Two electrons in a quartic double well, in one dimension

Two electrons (ħ = m = 1) move in the continuum on the whole line, in the potential v(x) = 0.1x⁴ − 0.4x². They have the softened Coulomb repulsion w(r) = 0.5/√(r² + 0.25). E is the lowest singlet, and E′ the lowest triplet.

Bounds, including those on v, orbital energies and Onsager's cost, are rounded outwards (lower ones down, upper ones up); a tiny safety margin can shift even round values. Tabulated gaps come from the printed numbers.

Cutting the line at ±4 with Neumann conditions can only lower E, and v ≥ 19.199 outside. With one or two electrons out there, their repulsion dropped and the rest bounded as below, the energy is at least −0.024 + 19.199 = 19.175 or 2 × 19.199 = 38.398. So a lower bound for |x| < 4 holds on the whole line, up to 19.175.

Inside the cuts, orbitals 1 to 4 have energies of at least −0.024, 0.376, 1.256, 2.260. Dropping w gives E ≥ −2 × 0.024 = −0.048.

Onsager: w is positive definite, so the two electrons with countercharges 0.8 and 0.8 at −1 and 1 have energy ≥ 0, self-terms included. In place of their repulsion, v gains 0.8w(|x + 1|) + 0.8w(|x − 1|), at a cost of ½(2 + 0.8² + 0.8²)w(0) + 0.64w(2) ≤ 1.796. The new levels inside the cuts give E ≥ 2 × 0.769 − 1.796 = −0.258, worse than dropping w.

A preliminary trial state gives E ≤ 0.39. Bazley's inequality w ≥ P[P(w + c)⁻¹P]⁻¹P − c holds for any projection P and shift c > 0. If P keeps the orbital products with energy under the cutoff 0.39 + c, all others stay at or above 0.39, and a finite matrix gives the bound. For the orbitals (1,1) alone, ⟨w⟩ ≈ 0.492 would become 1/0.8787 − 0.7 ≈ 0.438 at c = 0.7. The cutoff 1.09 keeps (1,1), (1,2) and (2,2), where 1/(w + 0.7) ≈ [[0.879, 0, −0.134], [0, 0.795, 0], [−0.134, 0, 0.932]]. From unrounded entries and orbital energies, H becomes [[0.417, 0, 0.167], [0, 0.911, 0], [0.167, 0, 1.150]], which gives 0.380. The final trial state's main configurations in the first eight orbitals have these uncertified weights.
orbitals | energy | in that matrix's lowest state | in the final trial state
(1,1) | −2 × 0.024 = −0.048 | 0.9551 | 0.9398
(2,2) | 2 × 0.376 = 0.752 | 0.0449 | 0.0497
(1,3) | −0.024 + 1.256 = 1.232 | left out | 0.0091
(3,3) | 2 × 1.256 = 2.512 | left out | 0.0008
(2,4) | 0.376 + 2.260 = 2.636 | left out | 0.0003
all others | – | under 0.0005 | 0.0003

Rayleigh–Ritz with walls at ±4 gives upper bounds, and gaps are relative to w's effect, 0.437.
c | cutoff | Neumann states | lower | upper | gap | time
0.7 | 1.09 | 3 | 0.380 | 0.406 | 5.9% | 20 ms
3 | 3.39 | 8 | 0.3881 | 0.3897 | 0.37% | 20 ms
7 | 7.39 | 22 | 0.38869 | 0.38889 | 0.046% | 20 ms
15 | 15.39 | 56 | 0.388760 | 0.388787 | 0.0062% | 30 ms
30 | 30.39 | 135 | 0.3887663 | 0.3887737 | 0.0017% | 40 ms
So 0.3887663 ≤ E ≤ 0.3887737. Even without w, the enclosures of the orbital energies would leave a gap of 3.3×10⁻⁶. The trial state has ⟨w⟩ ≈ 0.380 and largest natural occupations 1.897, 0.100, 0.002, under 0.001.

The same method encloses the other state.
state | bound without w (inside the cuts) | main orbitals and weight | lower | upper | minus E
lowest triplet | 0.352 | (1,2), 99% | 0.598955 | 0.598971 | [0.2101813, 0.2102047]

Other repulsions give:
w | E | E′ − E
0.05/√(r² + 0.25) | [0.00201, 0.00203] | [0.37637, 0.37640]
0.125/√(r² + 0.25) | [0.07285, 0.07287] | [0.34311, 0.34315]
0.25/√(r² + 0.25) | [0.18520, 0.18521] | [0.29266, 0.29269]
0.75/√(r² + 0.25) | [0.56677, 0.56679] | [0.14991, 0.14995]